The best shape of cluster for the Hubbard model on the square lattice at n = 1

Spin-½ electrons move on an infinite two-dimensional lattice. The bond vectors, in the lattice basis, are (1,0), (0,1). Each site has four bonds.

  H = −Σ_bonds t T_ij + Σ_sites (U/2) q_i²,

with T_ij = Σ_σ (c†_iσ c_jσ + h.c.) and q_i = n_i − 1. Here t = 1 and U = 3. There is n = 1 electron per site, and e is the ground-state energy per site.

Which of these clusters of six sites gives the highest lower bound on e? Sites are named by position, so 10 is the site at (1,0).
  (a) 00 01 02 10 12 20
  (b) 02 10 11 12 13 21
  (c) 02 10 11 12 13 22
  (d) 01 02 10 11 21 22
  (e) 01 02 10 11 12 20
  (f) 00 01 02 10 11 20
  (g) 00 01 02 10 11 21
  (h) 01 02 10 11 12 21
  (i) 00 01 02 10 11 12

Bounds are rounded outwards (lower ones down, upper ones up). Gaps come from the printed numbers.

Averaging a ground state over the lattice's symmetries keeps its energy and gives equivalent terms equal means. So if a cluster operator h has the same total coefficient, for each type of term, as one cell of H, then e = ⟨h⟩, which is at least the lowest level λ of h over all sectors of particle number and Sᶻ. Particle–hole symmetry makes a chemical potential unnecessary. A cluster's means refer to the lowest state of h, or to a mixture if there are several. A cell has two bonds, so with the sites numbered as listed, equal weights are:
cluster | bonds | shape | weight of a bond | of a site
(a) | 12 14 23 35 46 | path | 2/5 | 1/6
(b) | 14 23 34 36 45 | tree | 2/5 | 1/6
(c) | 14 23 34 45 46 | tree | 2/5 | 1/6
(d) | 12 14 34 45 56 | tree | 2/5 | 1/6
(e) | 12 14 25 34 36 45 | 4-ring, two dangling sites | 1/3 | 1/6
(f) | 12 14 23 25 45 46 | 4-ring, two dangling sites | 1/3 | 1/6
(g) | 12 14 23 25 45 56 | 4-ring, two dangling sites | 1/3 | 1/6
(h) | 12 14 25 34 45 46 | 4-ring, two dangling sites | 1/3 | 1/6
(i) | 12 14 23 25 36 45 56 | two 4-rings | 2/7 | 1/6

Upper bounds come from trial states. Uncorrelated sites, filled at random so as to minimize just the on-site terms, have energy 0. A Hartree–Fock state in a doubled cell (local spins up to 0.28, hardly any net spin) gives e ≤ −0.9464. Separate strips holding 7/8 of the bonds, in matrix-product states of bond dimension 50, give e ≤ −0.8521. A gap is the distance from a lower bound to −0.9464, relative to the energy 0.9464 gained over the uncorrelated sites.

N lists the particle numbers in one optimal mixture, with uncertified probabilities.
cluster | equal weights | optimized weights | gap | N | seconds
(a) | −2.1332 | −1.9930 | 111% | 6 | 0.2
(b) | −1.8553 | −1.6600 | 75% | 4 (0.01), 5 (0.02), 6 (0.94), 7 (0.02), 8 (0.01) | 0.2
(c) | −1.8104 | −1.3861 | 46% | 4 (0.181), 5 (0.010), 6 (0.615), 7 (0.010), 8 (0.181), others (0.003) | 0.5
(d) | −2.1038 | −1.6782 | 77% | 5 (0.17), 6 (0.65), 7 (0.17), others (0.01) | 0.6
(e) | −1.6512 | −1.4697 | 55% | 5 (0.08), 6 (0.84), 7 (0.08) | 0.3
(f) | −1.6136 | −1.4284 | 51% | 5 (0.045), 6 (0.909), 7 (0.046) | 0.2
(g) | −1.7605 | −1.4465 | 53% | 6 | 0.2
(h) | −1.5690 | −1.3858 | 46% | 6 | 0.3
(i) | −1.5475 | −1.4288 | 51% | 6 | 0.2

Cluster (h) is best after optimization, while with equal weights (i) is best. More bonds do not settle it: (i) has 7, against 6 in (h). Reweighting helps (d) most, by 0.4256.

The weights of (a) round to
  h = −0.67 T_12 − (T_14 + T_23)/2 − 0.33(T_35 + T_46)/2 + 0.95(q_1² + q_2²)/2 + 0.5(q_3² + q_4²)/2 + 0.05(q_5² + q_6²)/2.
With 0, 1, 2, … electrons the lowest levels are about 1.50, 0.13, −0.99, −1.48, −1.86, −1.93, −1.993, −1.93, −1.86, −1.48, −0.99, 0.13, 1.50. The proved minimum gives e ≥ −1.9930.

For (h), h is the sum over rows of the coefficient times the average of the operators.
operators | equal share | mean at equal shares (uncertified) | optimized coefficient, rounded
T_ij, total −2:
  T_12, T_25 | 1/3 | 1.20 | −0.07
  T_14, T_45 | 1/3 | 0.63 | −1
  T_34, T_46 | 1/3 | 1.20 | −0.93
q_i², total 1.5:
  q_1², q_5² | 1/3 | 0.27 | 0.02
  q_2² | 1/6 | 0.37 | 0.05
  q_3², q_6² | 1/3 | 0.24 | 0.01
  q_4² | 1/6 | 0.41 | 1.42
The levels are about 1.50, −0.41, −1.28, −1.344, −1.378, −1.383, −1.386, −1.383, −1.378, −1.344, −1.28, −0.41, 1.50. The proved minimum gives e ≥ −1.3858. Equal weights let ⟨T_34⟩ exceed ⟨T_14⟩ by 0.57, and the optimum brings both to about 0.94.

The gap 0.4394 of (h) splits among the terms of H by the difference of their uncertified means:
term | coefficient per site | mean in the bound | in the best trial state | part of the gap
T_ij | −2 | 0.9381 | 0.7280 | 0.420
q_i² | 1.5 | 0.3270 | 0.3396 | 0.019

Two shapes can share H, each adding its own λ. Pairing (h) with (a), (b), (c), (d), (e), (f), (g) or (i) gains nothing at this precision.

Result: −1.3858 ≤ e ≤ −0.9464, a gap of 46%. The lower bound comes from cluster (h), as worked above.

With U tripled, the optimized bounds become (a) −1.1198, (b) −0.8708, (c) −0.7333, (d) −0.9114, (e) −0.8356, (f) −0.7823, (g) −0.7919, (h) −0.7131 and (i) −0.7743, so the lead is unchanged.